Lowest energy at 3 flux quanta per cell in a square lattice with plane group p4

A spinless charge in the infinite plane has H = (−i∇ − A)² + V, with

V = 0.2 C₁ − 0.6 C₂ − 0.1 C₃
C₁ = cos x + cos y
C₂ = cos x cos y
C₃ = cos(2x + y) + cos(x − 2y)

Lengths are in units of a/2π and energies of (2πħ/a)²/2m, for a square of side a. Reciprocal vectors G = (h, j) have integer entries, and |G|² = h² + j². The field B = curl A is uniform, and B times the cell's area is 2π × 3. Bound the bottom E₀ of the spectrum.

Bounds are rounded outwards (lower ones down, upper ones up) unless marked ≈, and the factors exp(−X/2) and √(1 − exp(−X)) below are rounded up. Percentages come from the printed numbers.

The cell's area is 4π², so B ≈ 0.47746, and without V the Landau levels are (2n + 1)B. Term by term V ≥ −(0.2×2 + 0.6×1 + 0.1×2) = −1.2, and subdividing the cell proves V ≥ v = −0.801. Hence E₀ ≥ B + v ≥ −0.324. By the diamagnetic inequality, E₀ is also at least its value with no field, which plane waves put above −0.107. To mix the two, let K = (−i∇ − A)² ≥ B and write H = 0.5K + (0.5K + V). The bracket is at least the bottom of −0.5∇² + V, which plane waves put above −0.225. So E₀ ≥ 0.5B − 0.225 ≥ 0.013, better than either.

Let P project on the lowest Landau level. It turns a wave exp(iG·r) into exp(−X/2) times a unitary, with X = |G|²/2B. These are the waves of V and V²:

wave | G² | sum of coefficients' sizes ≤ | X | exp(−X/2) ≤
C₁ | 1 | 2 | 1.047 | 0.593
C₂ | 2 | 1 | 2.094 | 0.351
C₃ | 5 | 2 | 5.24 | 0.073
C₄ = cos 2x + cos 2y | 4 | 2 | 4.19 | 0.124
C₅ = cos(2x − y) + cos(x + 2y) | 5 | 2 | 5.24 | 0.073
C₆ = cos 2x cos 2y | 8 | 1 | 8.38 | 0.016
C₇ = cos 3x + cos 3y | 9 | 2 | 9.425 | 0.009
C₈ = cos(3x + y) + cos(x − 3y) | 10 | 2 | 10.5 | 0.006
C₉ = cos(3x − y) + cos(x + 3y) | 10 | 2 | 10.5 | 0.006
C₁₀ = cos(3x + 2y) + cos(2x − 3y) | 13 | 2 | 13.6 | 0.002
C₁₁ = cos(4x + 2y) + cos(2x − 4y) | 20 | 2 | 20.9 | 0.001

So ‖PVP‖ ≤ 0.4×0.593 + 0.6×0.351 + 0.2×0.073 = 0.4624. Each wave leaks out of the level with amplitude √(1 − exp(−X)), so the squared coupling to higher levels is at most (0.4×0.806 + 0.6×0.937 + 0.2×0.998)² ≤ 1.176. It's also at most ‖PV²P‖, and
V² = 0.14 − 0.09 C₁ + 0.04 C₂ − 0.06 C₃ + 0.09 C₄ − 0.03 C₅ + 0.05 C₆ + 0.03 C₇ − 0.02 C₈ + 0.01 C₉ + 0.03 C₁₀ + 0.005 C₁₁
makes that at most 0.14 + 0.18×0.593 + 0.04×0.351 + 0.12×0.073 + 0.18×0.124 + 0.06×0.073 + 0.05×0.016 + 0.06×0.009 + 0.04×0.006 + 0.02×0.006 + 0.06×0.002 + 0.01×0.001 ≤ 0.299. The two blocks of H are at least B − 0.4624 ≥ 0.0150 and 3B + v ≥ 0.6313. The 2×2 matrix with that diagonal and squared coupling 0.299 gives E₀ ≥ −0.305, which is no improvement. From above, the level's Gaussian state damps each wave by exp(−X). Centred at (1, 1)π, where C₁ ≈ −2.00, C₂ ≈ 1.00 and C₃ ≈ −2.00, it gives E₀ ≤ 0.265.

The unitaries for (1, 0) and (0, 1) commute up to exp(±2πi × 1/3), so they reduce to 3×3 clock and shift matrices, times phases exp(iθ₁) and exp(iθ₂). Now let P keep N levels. At each θ, Ritz's method gives an upper bound. Any E < (2N + 1)B + v is a lower one if no eigenvalue falls below it on subtracting [PV²P − (PVP)²]/[(2N + 1)B + v − E] (Schur). The best state's energy is stationary in θ, so a grid of half-spacing δ misses it by at most ½Σ|V(G)|(|h| + |j|)²δ² ≈ 2.30δ², an allowance that the lower bounds include.

N | (2N + 1)B + v | E₀ ≥ | E₀ ≤ | width/(B − E₀) | allowance for θ | time
1 | 0.63 | −0.022 | 0.254 | 85% | 0.0078 | 0.3 s
2 | 1.59 | 0.128 | 0.176 | 15% | 0.00086 | 2.4 s
4 | 3.50 | 0.1509 | 0.1563 | 1.7% | 0.00086 | 2.5 s
8 | 7.32 | 0.1520 | 0.1531 | 0.34% | 0.00086 | 3.7 s

So 0.1520 ≤ E₀ ≤ 0.1531, and the lattice lowers the energy by between 0.3243 and 0.3255. The lowest level's upper bound alone finds 69% of the proved 0.3243. At other fields:

flux quanta | B | E₀ | B − E₀
0 | 0 | [−0.107, −0.106] | [0.106, 0.107]
2 | 0.3183 | [0.061, 0.062] | [0.256, 0.258]
3 | 0.47746 | [0.1520, 0.1531] | [0.3243, 0.3255]
6 | 0.9549 | [0.476, 0.477] | [0.477, 0.479]